A relativistic kinetic energy with a quadratic-plus-quartic potential in three dimensions

(a) A particle in three dimensions has H = √(p² + M²) + V with M = 2 and V = 2r⁴ + r²/2 (ħ = c = 1). Enclose its lowest energy E₀.
(b) As in (a), with V = 4r⁴ + r²/2.

Bounds are rounded outwards (lower ones down, upper ones up), and Kato's constant is rounded down. Gaps and percentages come from the rounded numbers as printed.

(a) As e^(−t|p|) preserves positivity, Barta's |p| ≥ (|p|φ)/φ holds for φ > 0. On the Poisson kernel b(b² + r²)^(−2), and on its integral over b, |p| acts as −∂/∂b. By Cauchy–Schwarz, √(p² + M²) ≥ k|p| + M√(1 − k²) for 0 ≤ k ≤ 1.

Kato's inequality has the constant 2/π > 5/8 here, so |p| ≥ (5/8)/r. With k = 3/5 and U = V + (3/5)((5/8)/r),
  r(U − 1) = 2r⁵ + r³/2 − r + 3/8 = (r − 1/2)²(2r³ + 2r² + 2r + 3/2) ≥ 0
so E₀ ≥ 1 + 8/5 = 13/5 = 2.6.

φ = (1/4 + r²)^(−1) gives |p| ≥ 1/(1/4 + r²). With k = 3/5 and U = V + (3/5)(1/(1/4 + r²)),
  (4r² + 1)(U − 7/5) = 8r⁶ + 4r⁴ − 51r²/10 + 1 = (r² − 1/3)²(8r² + 9) + r⁴/3 + r²/90 ≥ 0
so E₀ ≥ 7/5 + 8/5 = 3.

φ = (1 + r²)^(−2) gives |p| ≥ (3 − r²)/(1 + r²). With k = 3/5 and U = V + (3/5)((3 − r²)/(1 + r²)),
  (r² + 1)(U − 47/30) = 2r⁶ + 5r⁴/2 − 5r²/3 + 7/30 = (r² − 1/3)²(2r² + 1/12) + (15/4)(r² − 11/45)² ≥ 0
so E₀ ≥ 47/30 + 8/5 = 19/6 > 3.16.

Upper bound. The state ψ = e^(−a²r²/2) has ⟨H⟩ ≤ √(3a²/2 + 4) + 15/(2a⁴) + 3/(4a²), by concavity of the root. That is least near a = 2.07, and a = 2 gives E₀ ≤ √10 + 15/32 + 3/16 = 21/32 + √10 < 3.82.

So 3.16 ≤ E₀ ≤ 3.82, a gap of 38% of the height above M + min V (1.72). Numerically (uncertified) E₀ ≈ 3.718. On the same scale the lower bounds 2.60, 3.00 and 3.16 miss it by 65%, 42% and 32%, and the upper by 5.9%.

(b) Kato's inequality has the constant 2/π > 5/8 here, so |p| ≥ (5/8)/r. With k = 3/5 and U = V + (3/5)((5/8)/r),
  r(U − 1) = 4r⁵ + r³/2 − r + 3/8 = r(r − 1/2)²(4r² + 4r + 7/2) + (5/2)(r − 3/8)² + 3/128 ≥ 0
so E₀ ≥ 1 + 8/5 = 13/5 = 2.6.

φ = (1/4 + r²)^(−1) gives |p| ≥ 1/(1/4 + r²). With k = 3/5 and U = V + (3/5)(1/(1/4 + r²)),
  (4r² + 1)(U − 61/40) = 16r⁶ + 6r⁴ − 28r²/5 + 7/8 = (r² − 1/4)²(16r² + 14) + 2r²/5 ≥ 0
so E₀ ≥ 61/40 + 8/5 = 25/8 > 3.12.

φ = (9/16 + r²)^(−2) gives |p| ≥ (9/4 − 4r²/3)/(9/16 + r²). With k = 4/5 and U = V + (4/5)((9/4 − 4r²/3)/(9/16 + r²)),
  (16r² + 9)(U − 13/6) = 64r⁶ + 44r⁴ − 1417r²/30 + 93/10 = (r² − 1/3)²(64r² + 837/10) + 89r⁴/30 + 131r²/90 ≥ 0
so E₀ ≥ 13/6 + 6/5 = 101/30 > 3.36.

Upper bound. The state ψ = e^(−a²r²/2) has ⟨H⟩ ≤ √(3a²/2 + 4) + 15/a⁴ + 3/(4a²), by concavity of the root. That is least near a = 2.33, and a = 7/3 gives E₀ ≤ √438/6 + 1215/2401 + 27/196 < 4.14.

So 3.36 ≤ E₀ ≤ 4.14, a gap of 39% of the height above M + min V (2.01). Numerically (uncertified) E₀ ≈ 4.010. On the same scale the lower bounds 2.60, 3.12 and 3.36 miss it by 70%, 44% and 32%, and the upper by 6.5%.